Torsional levels of 4,4'-bipyridine

Let φ be the C–C–C–C dihedral angle of 4,4'-bipyridine (SMILES c1cc(-c2ccncc2)ccn1). In cm⁻¹, on 2π-periodic functions,

H = −F d²/dφ² + V, F = 0.403, V = 345 − 109 cos 2φ + 322 cos 4φ + 61 cos 6φ + 13 cos 8φ.

V was fitted to MP2/def2-TZVP energies along a relaxed scan (rms error 4 cm⁻¹), and F to the inverse reduced moment of inertia; the rounded numbers define H. Let E₀ < E₁ < … be the levels whose states are even in φ and have period π. Bound the ground level E₀ and the spacings above it, and find what they prove about the shape of 4,4'-bipyridine. All claims are about this model, not about experiment.

Bounds, including derived ones, the tabulated min U and any figure marked "at least" or "at most", are rounded outwards (lower ones down, upper ones up). Percentages come from the printed numbers.

Between 0° and 90°, V peaks at 0° (632.0) and 90° (728.0). The well at 38° has V = 0.666 and V″ = 5616.59, so its harmonic quantum is √(2·0.403·5616.59) = 67.283 and its harmonic ground level 34.308.

For any S(φ), Barta's inequality with exp S gives E₀ ≥ min U, where U = V − 0.403(S″ + S′²). A cosine series S makes U a polynomial in cos 2φ, whose minimum is checked by Sturm's theorem.

S = 4.58 cos 2φ − 4.87 cos 4φ gives U ≈ 251.63 − 29.71 cos 2φ + 307.51 cos 4φ − 10.91 cos 6φ + 89.46 cos 8φ, with the minima 29.98 at 37° and 30.02 at 52°.

S = 2.072 cos 2φ − 4.3 cos 4φ − 0.761 cos 6φ gives a U with the minima 32.80 at 34° and 32.80 at 43°.

S = 4.1168 cos 2φ − 6.2805 cos 4φ − 0.1325 cos 6φ − 0.3828 cos 8φ gives a U with the minima 33.608 at 33°, 33.606 at 42° and 33.620 at 57°.

cosines in S | best min U found | distance to the upper bound 33.840945, relative to the zero-point energy 33.2 | time
1 | 0.6 | 100% | 70 ms
2 | 29.9 | 12% | 100 ms
3 | 32.7 | 3.4% | 200 ms
4 | 33.60 | 0.73% | 200 ms
6 | 33.814 | 0.081% | 300 ms
8 | 33.8370 | 0.012% | 700 ms
12 | 33.84080 | 0.00044% | 1.8 s

Excited levels need another argument. Keep cos mφ for even m ≤ M. Within the omitted waves H ≥ 0.403m², and only the first 4 of them couple back, so a finite matrix bounds every level from below. That floor passes E₁ only from m ≈ √(99.18/0.403) = 15.7. The upper ends are Ritz values, and the results after this table use M = 48.

M | E₀ | E₁ | time
6 | [−63, 86] | [−50, 286] | 5 ms
12 | [−26, 45] | [6, 130] | 8 ms
18 | [28.9, 34.7] | [57, 107] | 10 ms
24 | [33.811, 33.864] | [96.8, 100.0] | 10 ms
30 | [33.8398, 33.8423] | [99.166, 99.196] | 10 ms
36 | [33.840929, 33.840968] | [99.18223, 99.18244] | 20 ms
42 | [33.840944, 33.840945] | [99.182308, 99.182313] | 20 ms
48 | [33.840944, 33.840945] | [99.182309, 99.182310] | 20 ms

In this table Barta's bound with 4 cosines is passed at M = 24. The lowest harmonic level, 34.308, is too high by at least 0.46.

With E₁ in [99.182309, 99.182310], the spacing E₁ − E₀ is 65.341 to 65.342. The same truncation works in the other sectors, where the bounds are subtracted before rounding. Among sin mφ with even m, the lowest level is at most 2×10⁻⁹ above E₀. Among cos mφ with odd m, the lowest level is at most 2×10⁻⁹ above E₀. Among sin mφ with odd m, the lowest level is at most 2×10⁻⁹ above E₀. E₀ is about 598.2 below the lowest peak, at 0°.

Gaps and ratios use the printed bounds unless stated. Intermediate decimals and uncertified values are each rounded from full precision, but the harmonic levels use the printed ones.